Classical Heisenberg spins on the body-centred tetragonal lattice, with J₁, J₂, J₃, J₄ and J₆

The infinite body-centred tetragonal lattice consists of the integer points (x, y, z) with all three coordinates even or all odd, with metric R² = x² + y² + 3z². Each site has a classical unit vector S in three dimensions, and H = Σ J Sᵢ·Sⱼ, counting each pair once, with couplings labelled by symmetry class.

class | R² | example | pairs per site
1 | 4 | (0,0,0) to (2,0,0) | 2
2 | 5 | (0,0,0) to (1,1,1) | 4
3 | 8 | (0,0,0) to (2,2,0) | 2
4 | 12 | (0,0,0) to (0,0,2) | 1
6 | 16 | (0,0,0) to (2,0,2), Δz = ±2 | 4

Bound the ground-state energy per site, E₀, for (J₁, J₂, J₃, J₄, J₆) = (−8, 4, 5, 4, 3), (4, −1, 3, 1, 1), (5, 1, 4, −3, 1) and (3, 1, 1, 1, −2).

Decimal bounds are rounded outwards (lower ones down, upper ones up). Gaps come from the printed bounds.

The Luttinger–Tisza method relaxes |S| = 1 on every site to ⟨|S|²⟩ = 1 on average. The energy is then a quadratic form in Fourier modes, so E₀ ≥ min λ(k), where λ is Λ = ½ Σ J e^(ik·r), summed over the separations r. Here k·r = ux + vy + wz.
Λ = J₁(cos 2u + cos 2v) + 4J₂ cos u cos v cos w + 2J₃ cos 2u cos 2v + J₄ cos 2w + 2J₆(cos 2u cos 2w + cos 2v cos 2w)

Symmetric points of the zone give:
k₁ = (0°, 0°, 0°): 2J₁ + 4J₂ + 2J₃ + J₄ + 4J₆
k₂ = (90°, 90°, 0°): 2J₃ + J₄ − 2J₁ − 4J₆
k₃ = (90°, 0°, 90°): −2J₃ − J₄
k₄ = (0°, 0°, 180°): 2J₁ − 4J₂ + 2J₃ + J₄ + 4J₆
k₅ = (90°, 90°, 90°): 2J₃ + 4J₆ − 2J₁ − J₄

For (−8, 4, 5, 4, 3), in terms of each class's mean C = ⟨Sᵢ·Sⱼ⟩, the energy per site is E = −16C₁ + 16C₂ + 10C₃ + 4C₄ + 12C₆ ≥ −58. A squared sum of the spins a, b, c, … of a cluster is never negative, and averaging it over the cluster's symmetry images constrains these means. Brackets give the classes of its pairs. Elaborate squares can do better than simple ones, but are listed only where they match the best bound from λ.
On the triangle a (0,0,0), b (1,1,1), c (0,0,2) [ab, bc in class 2; ac in 4], L₁ = ⟨|2a + b + 2c|²⟩ = 9 + 8C₂ + 8C₄ ≥ 0.
On the square a (0,0,0), b (2,0,0), c (0,2,0), d (2,2,0) [ab, ac, bd, cd in 1; ad, bc in 3], ⟨|b + c − a − d|²⟩ = 4 − 8C₁ + 4C₃, so L₂ = 1 − 2C₁ + C₃ ≥ 0.
On the tetrahedron a (2,0,0), b (0,2,0), c (1,1,1), d (0,0,2) [ac, bc, cd in 2; ab in 3; ad, bd in 6], L₃ = ⟨|a + b + c + 2d|²⟩ = 7 + 8C₂ + 2C₃ + 8C₆ ≥ 0. So E + 24 = (1/2)L₁ + 8L₂ + (3/2)L₃ + (1 − C₃) ≥ 0.
In floating point, λ = 26, 18, −14, −6, 34 at the symmetric points. A numerical search suggests the line k = (0, 0, q). Along it, with t = cos q, λ = 32t² + 16t − 22, which is least at t = −1/4, where it is −24. The least found is −24, at k = (0°, 0°, 104.5°).
Coplanar spins at azimuth k·r on the site at r, with k = (0°, 0°, 104.5°), all at polar angle 90° (as whenever none is given), have C = (1, −0.2503800, 1, −0.8746197, −0.8746197) and E ≤ −23.9999. So −24 ≤ E₀ ≤ −23.9999. Relative to the size of the upper bound, the gaps were 142% (bonds) and 0.00042% (squares, at the level of rounding). The lower bound used only ⟨|S|²⟩ = 1, so it holds for every mode. The uniform mode has eigenvalue 26, so at magnetization M, E ≥ −24 + 50M², and a field h ≥ 100, which adds −hM, saturates the spins.

For (4, −1, 3, 1, 1), E = 8C₁ − 4C₂ + 6C₃ + C₄ + 4C₆ ≥ −23.
On the tetrahedron a (0,0,0), b (2,2,0), c (2,0,2), d (0,2,2) [ab, cd in 3; ac, ad, bc, bd in 6], ⟨|a + b + c + d|²⟩ = 4 + 4C₃ + 8C₆, so L₄ = 1 + C₃ + 2C₆ ≥ 0.
On the sites of L₂, ⟨|a + b + c + d|²⟩ = 4 + 8C₁ + 4C₃, so L₅ = 1 + 2C₁ + C₃ ≥ 0.
On the octahedron a (1,1,−1), b (0,0,0), c (2,0,0), d (0,2,0), e (2,2,0), f (1,1,1) [bc, bd, ce, de in 1; ab, ac, ad, ae, bf, cf, df, ef in 2; be, cd in 3; af in 4], ⟨|b + c + d + e − a − f|²⟩ = 6 + 8C₁ − 16C₂ + 4C₃ + 2C₄, so L₆ = 3 + 4C₁ − 8C₂ + 2C₃ + C₄ ≥ 0. So E + 7 = 2L₄ + 3L₅ + (1/2)L₆ + (1/2)(1 + C₄) ≥ 0.
Here λ = 15, −5, −7, 23, 1 at the symmetric points. The least found is −7, at k₃.
Collinear spins with k = (90°, 0°, 90°) have C = (0, 0, −1, −1, 0) and E = −7. So E₀ = −7. The gaps were 229% (bonds) and 0 (squares).

For (5, 1, 4, −3, 1), E = 10C₁ + 4C₂ + 8C₃ − 3C₄ + 4C₆ ≥ −29.
On a (0,0,0), b (2,0,0), c (0,2,0), d (2,2,0), e (1,1,1) [ab, ac, bd, cd in 1; ae, be, ce, de in 2; ad, bc in 3], L₇ = ⟨|a + b + c + d + e|²⟩ = 5 + 8C₁ + 8C₂ + 4C₃ ≥ 0. So E + 23/2 = 2L₄ + 3L₅ + (1/2)L₇ + (1 + C₃) + 3(1 − C₄) ≥ 0.
Here λ = 23, −9, −5, 15, 5 at the symmetric points. A numerical search suggests the line k = (q, 0, 0). Along it, with t = cos q, λ = 30t² + 4t − 11, which is least at t = −1/15, where it is −167/15. The least found is −11.1333, at k = (93.8°, 0°, 0°). A grid of N steps along each reciprocal period misses at most B(2π/N)²/8, where B sums bounds on Λ's second derivatives in those phases. With B = 80, the grids N = 8, 64, 8192 (refined only where needed, in interval arithmetic) have the least λ = −11, −11.1192, −11.1333, and so prove E₀ ≥ −17.2, −11.216, −11.1334, in 0.1 s.
Coplanar spins with k = (93.8°, 0°, 0°) have C = (0.00439, −0.06627, −0.99122, 1, 0.00439) and E ≤ −11.1333. So −11.1334 ≤ E₀ ≤ −11.1333. The gaps were 160% (bonds), 3.3% (squares) and 0.00090% (Luttinger–Tisza, all from the grid and rounding).

For (3, 1, 1, 1, −2), E = 6C₁ + 4C₂ + 2C₃ + C₄ − 8C₆ ≥ −21.
On the tetrahedron a (0,0,0), b (2,0,0), c (1,−1,1), d (1,1,1) [ab, cd in 1; ac, ad, bc, bd in 2], ⟨|a + b + c + d|²⟩ = 4 + 4C₁ + 8C₂, so L₈ = 1 + C₁ + 2C₂ ≥ 0. So E + 13 = 2L₅ + 2L₈ + (1 + C₄) + 8(1 − C₆) ≥ 0.
Here λ = 5, 5, −3, −3, −13 at the symmetric points. The least found is −13, at k₅.
Coplanar spins with k = (90°, 90°, 90°) have C = (−1, 0, 1, −1, 1) and E = −13. So E₀ = −13. The gaps were 62% (bonds) and 0 (squares).